How much frustration a ferromagnet on a six-coordinated tetragonal net survives, J = (J₁, −1, −1)

Spins 1/2 sit on an infinite six-coordinated tetragonal net. Its 3D cell has two sites (A1, A2), and A1(1,1,0) is A1 shifted by (1,1,0) cells. Each cell's six bonds form three symmetry classes:
class 1, J₁ > 0: A1–A1(1,1,0), A2–A2(1,−1,0) (making chains)
class 2, J₂ = −1: A1–A1(1,0,0), A2–A2(0,1,0) (making chains)
class 3, J₃ = −1: A1–A2, A1–A2(0,0,−1) (making chains)
H = Σ J Sᵢ·Sⱼ counts each bond once, with ħ = 1. Bound J₁*, the largest J₁ at which the fully polarized state is a ground state.

Bounds, including the single magnon's threshold, are rounded outwards (lower ones down, upper ones up), and a tiny safety margin can shift even round values. Gaps and percentages come from the printed bounds, but the figure after “at least” is the exact difference, rounded down.

Let p₁, p₂, p₃ average the singlet projector Π = 1/4 − S·S by class. A cell's energy exceeds the polarized state's by −2J₁p₁ + 2p₂ + 2p₃. Three spins obey aΠ₁₂ + bΠ₂₃ ≥ Π₁₃/(1/a + 1/b) for a, b > 0, like conductances in series. The path A1–A2–A2(0,1,0)–A1(0,1,0)–A1(1,1,0) spans a class-1 bond. Sharing each ferromagnetic coupling among that path's symmetry copies gives 1/2 to each of its two class-2 bonds and 1/2 to each of its two class-3 bonds. So J₁* ≥ 1/(2 × 2 + 2 × 2) = 1/8.

To test a magnon, tilt the spins by small angles proportional to u = 5, 2 on A1, A2, changing sign with each step along the second axis. A bond's Π is then proportional to (Δu)², and by class Σ(Δu)² is 4² + 10² = 116, 16 and 2 × 3² = 18. So J₁* ≤ (16 + 18)/116 = 17/58 < 0.294.

Each of these optimized states lies below the polarized one for J₁ over its entry, by interval arithmetic.
state | J₁* ≤
one magnon, with Bloch phases (0°, 180°, 0°) per cell | 0.293
eight unentangled spins, repeated by (2,0,0) (0,2,0) (0,0,1), with p₁ = 0.50 | 0.294
one 16-site cluster, repeated by (2,2,0) (2,−2,0) (0,0,1), with p₁ = 0.53 | 0.282
one 16-site cluster joined by four 4-site gates, repeated by (2,2,0) (2,−2,0) (0,0,1), with p₁ = 0.55 | 0.274
A search for compact bound states of two, three or four magnons found none that beats one magnon.

Spread the coefficients of −2J₁p₁ + 2p₂ + 2p₃ over a cluster to make an operator W, perhaps with added terms whose weights cancel over equivalent places. If W ≥ 0, then summing its symmetry copies shows that no state lies below the polarized one, so J₁* ≥ J₁. Here are six of 50 clusters tried with tuned weights, each the best trade-off of bound and simplicity in its size range, except V, picked as a weaker contrast:
I, a pentagon with one of its 19 neighbours: A1, A2, A2(0,1,0), A1(0,1,0), A1(−1,0,0), A1(1,1,0)
II, a pentagon with four of its 19 neighbours: A1, A2, A2(0,1,0), A1(0,1,0), A1(−1,0,0), A1(−1,1,0), A2(−1,1,0), A2(−1,0,0), A1(1,1,0)
III, a pentagon with six of its 19 neighbours: A1, A2, A2(0,1,0), A1(0,1,0), A1(−1,0,0), A1(−1,1,0), A2(−1,1,0), A2(−1,0,0), A1(1,1,0), A2(0,−1,0), A1(−2,0,0)
IV, a pentagon with eight of its 19 neighbours: A1, A2, A2(0,1,0), A1(0,1,0), A1(−1,0,0), A1(−1,1,0), A2(−1,1,0), A2(−1,0,0), A1(1,1,0), A1(1,0,0), A2(1,0,0), A2(0,−1,0), A1(−2,0,0)
V, A1 with its six neighbours and six further sites: A1, A1(1,0,0), A1(−1,0,0), A2, A2(0,0,−1), A1(1,1,0), A1(−1,−1,0), A1(0,1,0), A1(0,−1,0), A2(0,1,0), A2(0,−1,0), A2(0,1,−1), A2(0,−1,−1)
VI, a hexagon with eight of its 24 neighbours: A1, A2, A1(0,0,1), A1(1,1,1), A2(1,1,0), A1(1,1,0), A2(1,0,0), A2(0,1,0), A2(1,−1,0), A2(0,2,0), A1(1,0,0), A1(0,1,0), A1(1,0,1), A1(0,1,1)
The table has the best J₁ at which a search by Newton's method certified each, to 0.001, with the number of free weights in brackets.
cluster | sites | equal weights | tuned weights | added pair terms | added four-site terms | gap relative to 0.274 | seconds
I | 6 | 0.117 | 0.124 (1) | 0.124 (2) | none free | 55% | 0.2
II | 9 | 0.162 | 0.186 (9) | 0.192 (25) | not run | 30% | 1
III | 11 | 0.168 | 0.195 (13) | 0.197 (42) | not run | 28% | 20
IV | 13 | 0.143 | 0.197 (16) | 0.205 (60) | not run | 25% | 42
V | 13 | 0.117 | 0.124 (4) | 0.200 (12) | not run | 27% | 4
VI | 14 | 0.185 | 0.200 (5) | 0.207 (14) | not run | 24% | 7

At J₁ = 0.19, number the sites of III from 1 to 11 and share out these weights evenly:
Π, class 1, total −0.38: −0.02 over 1–9; −0.15 over 2–7; −0.14 over 4–5; −0.03 over 6–11; −0.04 over 8–10
Π, class 2, total 2: 0.5 over 1–5; 0.43 over 2–3; 0.1 over 2–10; 0.38 over 4–6; 0.05 over 4–9; 0.06 over 5–11; 0.48 over 7–8
Π, class 3, total 2: 0.54 over 1–2; 0.44 over 3–4; 0.56 over 5–8; 0.46 over 6–7
Interval Cholesky factorization proves W ≥ 0.0038 outside the polarized multiplet, where it vanishes, so J₁* ≥ 0.19. The table's 0.195 comes from a separate certificate at that J₁, with the weights tuned to seven decimals.

The best lower bound is the table's entry for VI with added pair terms, whose certificate isn't printed. So 0.207 ≤ J₁* ≤ 0.274. Cluster VI closes 55% of the distance from 0.125 to 0.274. The softest single magnon found would put the threshold at 0.293, which the state of one 16-site cluster joined by four 4-site gates proves too high by at least 0.018.